Cutting planes from counting electrons and coupling spins: 6 electrons in 6 orbitals of ScB at 2.80 Å

ScB, with its nuclei 2.80 Å apart along z. We keep 6 electrons in 6 localized ROHF/def2-SVP orbitals of the quintet, and freeze the other 20. Filled in the mean field: 1 = s(B). Half filled: 2 = sd(Sc), 3 = σ*(Sc–B), 4 = px(B), 5 = py(B). Empty: 6 = pz(B).

H = Σ h_pq E_pq + ½ Σ (pq|rs)(E_pq E_rs − δ_qr E_ps), where E_pq = a_p†a_q + b_p†b_q, and a and b annihilate up and down electrons. Our bounds are for this finite model, defined by these rounded integrals, with h_pq = h_qp, (pq|rs) = (qp|rs) = (rs|pq) and all others zero. Repulsion integrals under 2 were replaced by their mean field. All energies are in millihartree.
h11 = −1893, h22 = −1419, h33 = −1234, h44 = −1574, h55 = −1574, h66 = −1659, h12 = 48, h13 = 43, h16 = 120, h23 = 112, h26 = −8, h36 = 108
(11|11) = 417, (11|22) = 199, (11|33) = 177, (11|44) = 373, (11|55) = 373, (11|66) = 425, (22|22) = 475, (22|33) = 322, (22|44) = 193, (22|55) = 193, (22|66) = 188, (33|33) = 290, (33|44) = 172, (33|55) = 172, (33|66) = 174, (44|44) = 362, (44|55) = 328, (44|66) = 370, (55|55) = 362, (55|66) = 370, (66|66) = 482
(12|12) = 2, (13|13) = 15, (14|14) = 73, (15|15) = 73, (16|16) = 85, (23|23) = 40, (24|24) = 2, (25|25) = 2, (26|26) = 4, (34|34) = 5, (35|35) = 5, (36|36) = 19, (45|45) = 17, (46|46) = 19, (56|56) = 19
(11|12) = −10, (11|13) = −35, (11|16) = −31, (11|23) = −19, (11|26) = 7, (11|36) = −42, (22|12) = −16, (22|13) = 33, (22|16) = −31, (22|23) = −89, (22|26) = −28, (22|36) = 32, (33|12) = −9, (33|13) = 21, (33|16) = −16, (33|23) = −44, (33|26) = −13, (33|36) = 27, (44|12) = −7, (44|13) = −31, (44|16) = −17, (44|23) = −15, (44|26) = 4, (44|36) = −35, (55|12) = −7, (55|13) = −31, (55|16) = −17, (55|23) = −15, (55|26) = 4, (55|36) = −35, (66|12) = −10, (66|13) = −44, (66|23) = −18, (66|26) = 8, (66|36) = −56
(12|13) = −2, (12|16) = 6, (12|23) = 8, (13|16) = −16, (13|23) = −7, (13|26) = −3, (13|36) = 14, (14|24) = 3, (14|34) = −10, (15|25) = 3, (15|35) = −10, (16|23) = 6, (16|26) = −2, (16|36) = −16, (23|26) = 10, (23|36) = −7, (26|36) = −4, (34|46) = −4, (35|56) = −4

How far can a lower bound on the energy E of the lowest quintet be raised by linear inequalities that can be derived by hand, with no new matrix conditions? The variational 2-RDM (two-electron reduced density matrix) lower bound, or bootstrap, is a semidefinite program. Its unknowns are the one- and two-body moments (expectation values), and it minimizes ⟨H⟩ under conditions that the true state meets. The moments that it finds, the minimizer, need not be those of any state. They can be taken real, and averaged over spin rotations and the changes of orbitals' signs that leave H unchanged. For an open shell, averaging over rotations makes the program smaller but the bound weaker. We start with the sum rules ⟨N⟩ = 6, ⟨E_pq N⟩ = 6⟨E_pq⟩ and ⟨S²⟩ = 6, and with ⟨O†O⟩ ≥ 0 for every O that removes two electrons (the P condition), adds two (Q) or moves one (G). At each step we try several further conditions, and keep the cheapest that gains at least two thirds as much as the best.

For orbital 1, say, α1 = a1†a1, β1 = b1†b1, α1′ = 1 − α1, n1 = E11, m1 = 2 − n1, q1 = n1 − 1, S1 is its spin, and z1 and s1 project on zero and single occupation. A configuration lists the number of electrons in each orbital. The upper bound comes from a truncated configuration-interaction (CI) trial state, here CI in the configurations 211110 and 011112, at −5791.905. Its main configurations, with their weights rounded down, are 211110 98.0%, 011112 1.9%. We build several such states with the help of full CI, which is affordable here, and pick one with a small error. Full CI also guides the search, by showing how much is left to gain. Numbers are computed in floating point unless they are called proved. Proved bounds are rounded outwards. Unproved energies and gains can be off by 1 in their last digit, as we round them so that they add up. Working uses the printed numbers, an expectation value given without working uses the unrounded moments, and a 0 may be a small number rounded.

Step 1. P, Q and G give −5810.562, which leaves a gap of 18.657. We show a few of the moments, rounded, in units of 10⁻³. We mostly pick ones that differ a lot from the trial state's, or that a test below depends on.
moment | meaning | trial state | minimizer
m1 | holes in s(B) | 38 | 202
n6 | electrons in pz(B) | 38 | 265
z1 | s(B) empty | 19 | 90
S1·S5 | spin correlation of s(B) and py(B) | 0 | 49
S3·S6 | spin correlation of σ*(Sc–B) and pz(B) | 0 | −81
E63 | an electron from σ*(Sc–B) to pz(B) | 0 | −147
E61² | a pair from s(B) to pz(B) | −275 | −444
Against the trial state, the minimizer changes the terms of H that move no electrons by +41.13. Among the others, it saves most on moving an electron from σ*(Sc–B) to pz(B) (−16.50), then a pair from s(B) to pz(B) (−14.43), then an electron from s(B) to pz(B) (−9.49).

To find the numbered tests, we scan thousands of simple inequalities at the minimizer, and pick a few that it breaks, favouring short ones with a large estimated gain.

(1) W = S1·S3 − 3 S1·S5 vanishes unless s(B) has an unpaired electron. If only orbital 3 has one too, W ≥ −¾, and if only 5 has, W ≥ −¾. If both have, W is −½ in the quartet and ½ ± ½√13 in the doublets. So, rounding down, W ≥ −(11/8) s1.
⟨(11/8) s1 + S1·S3 − 3 S1·S5⟩ = (11/8)(23) + (−14) − 3(49) ≈ −129, which is impossible. The trial state gives 0.

(2) The spin of py(B) can couple to s(B) only while that holds one electron, and S1·S5 is −¾ in a singlet and ¼ in a triplet. So S1·S5 ≤ ¼ s1.
⟨¼ s1 − S1·S5⟩ = ¼(23) − 49 ≈ −43, which is impossible. The trial state gives 0.

(3) X = β1′ + β5 − α1′ takes integer values, so X(X − 1) ≥ 0.
⟨½X(X − 1)⟩ = ⟨α1′ − α1′β1′ − α1′β5 + β1′β5⟩ = 101 − 90 − 69 + 36 = −22, which is impossible. The trial state gives 0.

A condition's cost is its number of Lagrange multipliers: one for an equation or inequality, and r(r + 1)/2 for each spin block with r rows, which makes 2034 for P, Q and G. Its gain is the rise in the bound when we add it and solve again.
condition | cost | gain
(1) alone | 1 | 4.076
(2) alone | 1 | 4.991
(3) alone | 1 | 1.570
(1), (2) and (3) | 3 | 5.057
(2) for every choice of orbitals | 30 | 9.704
(3) for every choice of orbitals | 30 | 1.624
(1) for every choice of orbitals | 120 | 4.682
We keep (2) for every choice of orbitals, and the gap falls to 8.953.

Step 2. The unit is now 10⁻⁴.
moment | meaning | trial state | minimizer
n6 | electrons in pz(B) | 385 | 2023
s4 | px(B) singly occupied | 10000 | 9395
m1n6 | holes in s(B) times electrons in pz(B) | 770 | 1772
S4·S6 | spin correlation of px(B) and pz(B) | 0 | 366
E61 | an electron from s(B) to pz(B) | 0 | 311

(4) Let T = S4 + S5, the spin of px(B) and py(B), and R = S − T. They must couple to spin 2, so T·S = ½(S² + T² − R²) is 0 if T² = 0, and otherwise has these ranges: T² = ¾, −1 to 3/2; T² = 2, −2 to 3. So 3 + 6 T² − 5 T·S ≥ 0.
⟨T²⟩ = ⟨¾ s4 + ¾ s5 + 2 S4·S5⟩ = ¾(9395) + ¾(9395) + 2(2280) = 18652.5
⟨T·R⟩ = ⟨S1·S4 + S2·S4 + S3·S4 + S4·S6 + S1·S5 + S2·S5 + S3·S5 + S5·S6⟩ = 119 + 2349 + 2241 + 366 + 119 + 2349 + 2241 + 366 = 10150
With T·S = T² + T·R, ⟨3 + 6 T² − 5 T·S⟩ = ⟨3 + T² − 5 T·R⟩ = 30000 + 18652.5 − 5(10150) = −2097.5, which is impossible. The trial state gives 0.

(5) While px(B) holds one electron, the other orbitals have spin 3/2 or 5/2, to make 2 in all. Then S4·S = ½(S² + S4² − (S − S4)²) is 3/2 or −1. So S4·S ≤ (3/2) s4.
⟨S4·S⟩ = ⟨¾ s4 + S1·S4 + S2·S4 + S3·S4 + S4·S5 + S4·S6⟩ = ¾(9395) + 119 + 2349 + 2241 + 2280 + 366 ≈ 14401
⟨(3/2) s4 − S4·S⟩ = (3/2)(9395) − 14401 = −308.5, which is impossible. The trial state gives 0.

(6) X = α1′ + α2 + β2 − α6 − β6 takes integer values, so X(X − 1) ≥ 0.
⟨½X(X − 1)⟩ = ⟨α6 + β6 + α1′α2 + α1′β2 − α1′α6 − α1′β6 + α2β2 − α2α6 − β2α6 − α2β6 − β2β6 + α6β6⟩ = 1011 + 1011 + 286 + 365 − 403 − 483 + 110 − 685 − 442 − 442 − 685 + 280 = −77, which is impossible. The trial state gives 0.

condition | cost | gain
(4) alone | 1 | 0.493
(5) alone | 1 | 0.281
(6) alone | 1 | 0.059
(1) alone | 1 | 0.007
(5) for every choice of orbitals | 6 | 0.893
(4) for every choice of orbitals | 15 | 1.095
(6) for every choice of orbitals | 120 | 0.059
(1) for every choice of orbitals | 120 | 0.007
The last addition has cut the gain of (1) from 4.076 to 0.007. We keep (5) for every choice of orbitals, and the gap falls to 8.060.

Step 3.
moment | meaning | trial state | minimizer
m1 | holes in s(B) | 385 | 1150
n6 | electrons in pz(B) | 385 | 1592
q2 | excess electrons in sd(Sc) | 0 | 49
q2n6 | excess electrons in sd(Sc) times electrons in pz(B) | 0 | 154
E61 | an electron from s(B) to pz(B) | 0 | 266

(7) X = α2 + β2 − α6 takes integer values, so X(X − 1) ≥ 0.
⟨½X(X − 1)⟩ = ⟨α6 + α2β2 − α2α6 − β2α6⟩ = 796 + 50 − 523 − 350 = −27, which is impossible. The trial state gives 0.

(8) An orbital that is empty or doubly occupied acts as a spin ½ (Anderson's pseudospin), which adding a pair flips. W = ¼[(n2 − 1)(n6 − 1) − (E26² + E62²)] is a product of the pseudospins of sd(Sc) and pz(B). It is ¼ or −¾ if neither is singly occupied, and otherwise 0. So W ≤ ¼(1 − s2).
⟨¼(1 − s2) − W⟩ = ⟨¼ + ¼ q2 − ¼ s2 − ¼ q2n6 + ½ E62²⟩ = 2500 + ¼(49) − ¼(9949) − ¼(154) + ½(1) = −13, which is impossible. The trial state gives 0.

A triangle inequality says that the probabilities of an occupation pattern on three spin orbitals and of its opposite have a nonnegative sum.
condition | cost | gain
(7) alone | 1 | 0.013
(8) alone | 1 | 0.010
(4) alone | 1 | 0.000
(4) for every choice of orbitals | 15 | 0.449
(7) for every choice of orbitals | 30 | 0.013
(8) for every choice of orbitals | 30 | 0.010
all triangle inequalities | 440 | 0.013
We keep (4) for every choice of orbitals, and the gap falls to 7.611.

One more scan finds no promising inequality that differs much from the earlier tests, so we stop.

Erdahl's T1 condition is ⟨O†O + OO†⟩ ≥ 0 for any sum O of products of three annihilators. The three-body terms cancel. T2 is like T1, but for products of a creator followed by two annihilators. T2′ extends T2 by letting each of its two squares add its own single annihilators, on any of the same orbitals, to O.
These three additions cost 51, and close 59% of the gap. Leaving out each addition in turn would lose 3.038, 0.247 and 0.449. For comparison, P, Q and G would leave 7.354 with all of T1 at a cost of 2695, or 4.593 with all of T2′ at a cost of 30201. On top of all of T2′, our inequalities would still gain 0.500, so it doesn't imply them all.

For the member of the multiplet with Sz = S, which S₊ annihilates, instead of the average over rotations, P, Q and G alone would cost 5772 and leave an energy gap of 3.793.

For the conditions that we kept, the Lagrange multipliers write H as a constant plus terms with nonnegative expectation values (a sum-of-squares certificate, too long to print). Rounding them and the trial state, checking in exact arithmetic and rounding the result outwards proves −5799.516 ≤ E ≤ −5791.904.
Evaluating the certificate in the trial state shows where the remaining gap is, rounded so as to add up: 0.929 in P, 2.064 in Q and 4.618 in G. The other conditions have under 0.001 each. Full CI gives −5795.698, so 3.793 of the gap is the trial state's own error.